Rydberg blockade on a 9×6 array, at detuning Δ = −1

54 atoms sit on a square grid of spacing 1:
  1  2  3  4  5  6
  7  8  9 10 11 12
 13 14 15 16 17 18
 19 20 21 22 23 24
 25 26 27 28 29 30
 31 32 33 34 35 36
 37 38 39 40 41 42
 43 44 45 46 47 48
 49 50 51 52 53 54
A radius of 2.1 blockades 251 pairs. No such pair may be doubly excited. In units of half the Rabi frequency, H = −Σ σˣᵢ − Δk on the allowed configurations, where k counts excited atoms and Δ = −1. Bound the lowest energy E₀.

Bounds, including those on Hψ/ψ, ⟨k⟩ and the cliques' levels, are rounded outwards (lower ones down, upper ones up). Widths come from the printed bounds.

Keeping the blockade only inside the cliques {1,7,8,13}, {2,3,4,9}, {5,6,11,12}, {10,15,16,17,22}, {14,19,20,21,26}, {18,23,24,30}, {25,31,32,37}, {27,28}, {29,34,35,36,41}, {33,38,39,40,45}, {42,47,48,54}, {43,44,49,50}, {46,51,52,53} enlarges the space, which can only lower the energy. Each clique is then a superatom whose drive grows as √size, with lowest level −(−1 + √(1 + 4×5))/2 > −1.792, −(−1 + √(1 + 4×4))/2 > −1.562 and −(−1 + √(1 + 4×2))/2 = −1, so E₀ ≥ −4×1.792 − 8×1.562 − 1 = −20.664. Keeping it inside the larger parts {1…27} and {28…54}, with 3041 and 3041 states, certified diagonalization gives E₀ ≥ −8.088 − 8.088 = −16.176.

Off-diagonal elements are ≤ 0, so E₀ ≥ min Hψ/ψ for any ψ > 0 (Barta). The N(k) configurations with k excitations leave at most F(k) atoms free to be excited. Take ψ = 0.37ᵏ. Then Hψ/ψ (last column) is lowest for an excited set that leaves the most free:
k | N | such a set | F | −k/0.37 + k − 0.37F ≥
0 | 1 | {} | 54 | −19.98
1 | 54 | {1} | 48 | −19.47
2 | 1180 | {1,6} | 42 | −18.95
3 | 13,590 | {1,4,12} | 37 | −18.8
4 | 90,178 | {1,5,9,18} | 32 | −18.66
5 | 354,762 | {1,4,12,15,19} | 27 | −18.51
6 | 823,170 | {1,4,12,15,19,23} | 22 | −18.36
7 | 1,090,910 | {1,4,12,14,22,25,30} | 17 | −18.21
8 | 775,944 | {1,4,12,15,19,23,36,54} | 13 | −18.44
9 | 266,306 | {1,4,12,14,22,25,30,33,43} | 8 | −18.29
10 | 36,960 | {1,4,12,14,22,25,30,33,41,54} | 5 | −18.88
11 | 1552 | {1,4,12,14,22,25,30,33,41,43,51} | 1 | −19.1
12 | 10 | {1,4,12,14,22,25,30,33,41,43,51,54} | 0 | −20.44
So this ψ gives E₀ ≥ −20.44. From above, ψ = 0.3ᵏ weights the rows by N×0.09ᵏ, mostly k = 0 (2.96%), k = 1 (14.37%), k = 2 (28.25%), k = 3 (29.29%), k = 4 (17.49%), k = 5 (6.19%) and k = 6 (1.29%). The unrounded weights give ⟨k⟩ ≥ 2.685, so E₀ ≤ −(−1 + 2/0.3)⟨k⟩ ≤ −15.21.

Now let ψ be any function of k. Barta gives E₀ ≥ −18.66 if every ratio r(k) = ψ(k+1)/ψ(k) has F(k)r(k) ≤ 18.66 + k − k/r(k−1). Rounding each down:
  r(0) = 18.66/54 → 0.3455
  r(1) = (18.66 + 1 − 1/0.3455)/48 → 0.3492
  r(2) = (18.66 + 2 − 2/0.3492)/42 → 0.3555
  r(3) = (18.66 + 3 − 3/0.3555)/37 → 0.3573
  r(4) = (18.66 + 4 − 4/0.3573)/32 → 0.3582
  r(5) = (18.66 + 5 − 5/0.3582)/27 → 0.3593
  r(6) = (18.66 + 6 − 6/0.3593)/22 → 0.3618
  r(7) = (18.66 + 7 − 7/0.3618)/17 → 0.3713
  r(8) = (18.66 + 8 − 8/0.3713)/13 → 0.3933
  r(9) = (18.66 + 9 − 9/0.3933)/8 → 0.597
  r(10) = (18.66 + 10 − 10/0.597)/5 → 2.3819
  r(11) = (18.66 + 11 − 11/2.3819)/1 → 25.0418
and finally 18.66 + 12 − 12/25.0418 ≈ 30 ≥ 0. This is a tridiagonal eigenproblem with squared off-diagonals (k+1)F(k) = 54, 96, 126, 148, 160, 162, 154, 136, 117, 80, 55, 12. Rayleigh's upper bound replaces F(k) by its mean (k+1)N(k+1)/N(k), giving 54, 87.4, 104, 106, 98.4, 83.5, 64.9, 45.5, 27.8, 13.9, 5.08, 0.928.

Barta's and Rayleigh's bounds, each optimized separately, with parameters counted after symmetry and widths relative to the 15.23 that driving provably gains:
  ψ(k), from the two tridiagonal eigenvalues (12 parameters): [−18.66, −15.23], 23%
The larger parts do better from below, and narrow that to [−16.176, −15.23], 6.2%.

Elsewhere ψ(k) gives [−10.53, −9.47] at Δ = −4, [−23.30, −18.34] at Δ = 0, [−36.42, −27.80] at Δ = 2 and [−240.63, −240.04] at Δ = 20. For large Δ the ends approach −12Δ − 12/Δ and −12Δ − 0.928/Δ.